Anticommutation bounds for the Kitaev–Γ model on a 10-site fragment of the triangular lattice

With Pauli matrices X, Y, Z on 10 sites, H is the sum of
3XᵢXⱼ + YᵢZⱼ + ZᵢYⱼ on i–j = 1–2, 3–4, 5–6, 7–8, 9–10
3YᵢYⱼ + XᵢZⱼ + ZᵢXⱼ on i–j = 2–3, 4–6, 5–7, 8–10
3ZᵢZⱼ + XᵢYⱼ + YᵢXⱼ on i–j = 1–3, 4–5, 6–7, 8–9
Bound its lowest eigenvalue E₀.

Bounds, including those on the stars' eigenvalues, are rounded outwards (lower ones down, upper ones up). Percentages come from the printed bounds.

The 39 terms alone give E₀ ≥ −13×3 − 26×1 = −65. If strings P anticommute in pairs, (Σ cP)² = Σ c². Split H into such groups, and add up their minima:
  3X₁X₂ + 3Y₂Y₃ + 3Z₁Z₃ ≥ −√27
  Y₁Z₂ ≥ −1
  Z₁Y₂ + X₂Z₃ + Y₁X₃ ≥ −√3
  3X₃X₄ + 3Y₄Y₆ + 3Z₄Z₅ ≥ −√27
  Y₃Z₄ ≥ −1
  Z₃Y₄ + Z₂X₃ + X₁Y₃ ≥ −√3
  3X₅X₆ + Z₅X₇ + X₄Y₅ ≥ −√11
  Y₅Z₆ + Z₄X₆ + Y₄X₅ ≥ −√3
  Z₅Y₆ + X₄Z₆ + X₆Y₇ ≥ −√3
  3X₇X₈ + 3Y₅Y₇ + 3Z₆Z₇ ≥ −√27
  Y₇Z₈ + X₅Z₇ + Y₆X₇ ≥ −√3
  Z₇Y₈ + Z₈X₁₀ + X₈Y₉ ≥ −√3
  3X₉X₁₀ + 3Y₈Y₁₀ + 3Z₈Z₉ ≥ −√27
  Y₉Z₁₀ ≥ −1
  Z₉Y₁₀ + X₈Z₁₀ + Y₈X₉ ≥ −√3
So E₀ ≥ −4×√27 − 3×1 − 7×√3 − √11 ≥ −39.226.

Halving some terms between two groups does better:
  3X₁X₂ + 3Y₂Y₃ + 3Z₁Z₃ ≥ −√27
  Y₁Z₂ + 0.5X₂Z₃ + 0.5X₁Y₃ ≥ −√1.5
  Z₁Y₂ + Z₂X₃ + 0.5X₁Y₃ ≥ −1.5
  3X₃X₄ + 3Y₄Y₆ + 3Z₄Z₅ ≥ −√27
  Y₃Z₄ + 0.5X₂Z₃ + Y₁X₃ ≥ −1.5
  Z₃Y₄ + Z₄X₆ + X₄Y₅ ≥ −√3
  3X₅X₆ + 3Y₅Y₇ + 3Z₆Z₇ ≥ −√27
  Y₅Z₆ + 0.5Z₅X₇ + 0.5X₆Y₇ ≥ −√1.5
  Z₅Y₆ + X₄Z₆ + Y₄X₅ ≥ −√3
  3X₇X₈ + 1.5Y₈Y₁₀ + 1.5Z₈Z₉ ≥ −√13.5
  Y₇Z₈ + X₅Z₇ + Y₆X₇ ≥ −√3
  Z₇Y₈ + 0.5Z₅X₇ + 0.5X₆Y₇ ≥ −√1.5
  1.5X₉X₁₀ + 1.5Y₈Y₁₀ + X₈Y₉ ≥ −√5.5
  1.5X₉X₁₀ + X₈Z₁₀ + 1.5Z₈Z₉ ≥ −√5.5
  Y₉Z₁₀ + 0.5Z₈X₁₀ + 0.5Y₈X₉ ≥ −√1.5
  Z₉Y₁₀ + 0.5Z₈X₁₀ + 0.5Y₈X₉ ≥ −√1.5
So E₀ ≥ −3×√27 − 5×√1.5 − 2×1.5 − 3×√3 − √13.5 − 2×√5.5 ≥ −38.273.

Or split H into stars, each with half of each of one site's bonds. Their lowest eigenvalues are at least −2.373 for {1,2,9,10} and −3.062 for {3…8}, so E₀ ≥ −27.864.

From above, take a stabilizer state with Z₁Y₂ = Z₃Y₄ = X₇X₈ = X₉X₁₀ = Y₉Z₁₀ = Y₄Y₆ = Z₁Z₃ = Y₄X₅ = Y₆X₇ = −1. Then Z₉Y₁₀ = X₉X₁₀·Y₉Z₁₀ = +1 (frustrated). The other 29 terms average 0, as each anticommutes with one of these (X₁X₂ with Z₁Z₃, Y₁Z₂ with Z₁Z₃, X₃X₄ with Y₄Y₆, Y₃Z₄ with Y₄Y₆, X₅X₆ with Y₄Y₆, Y₅Z₆ with Y₄Y₆, Z₅Y₆ with Y₄X₅, Y₇Z₈ with Y₆X₇, …). So E₀ ≤ −4×3 − 5×1 + 1 = −16.

Diagonalization certifies −24.02874 ≤ E₀ ≤ −24.02873. Relative to that upper bound, the groups are 59% off, the stars 16% and the stabilizer state 33%. A moment bound minimizes ⟨H⟩ requiring only ⟨O†O⟩ ≥ 0, for O in the span of 1 and:
  the 30 single Paulis (210 moments after symmetry): E₀ ≥ −51.547, 115% off
  the 39 terms, knowing only which anticommute (Lovász): E₀ ≥ −37.750, 57% off
  the terms, with their true products (308 moments): E₀ ≥ −26.379, 9.8% off
  + all strings on a site or bond (2460 moments, 5 s): E₀ ≥ −24.782, 3.1% off

Uncertified means of each type of term:
term | Lovász | last relaxation | a ground state
XX | −0.662 | −0.543 | −0.477
YZ | −0.662 | 0.070 | −0.022
ZY | −0.662 | −0.446 | −0.430
YY | −0.530 | −0.524 | −0.502
XZ | −0.530 | −0.136 | −0.160
ZX | −0.530 | −0.136 | −0.160
ZZ | −0.530 | −0.524 | −0.502
XY | −0.530 | −0.136 | −0.160
YX | −0.530 | −0.136 | −0.160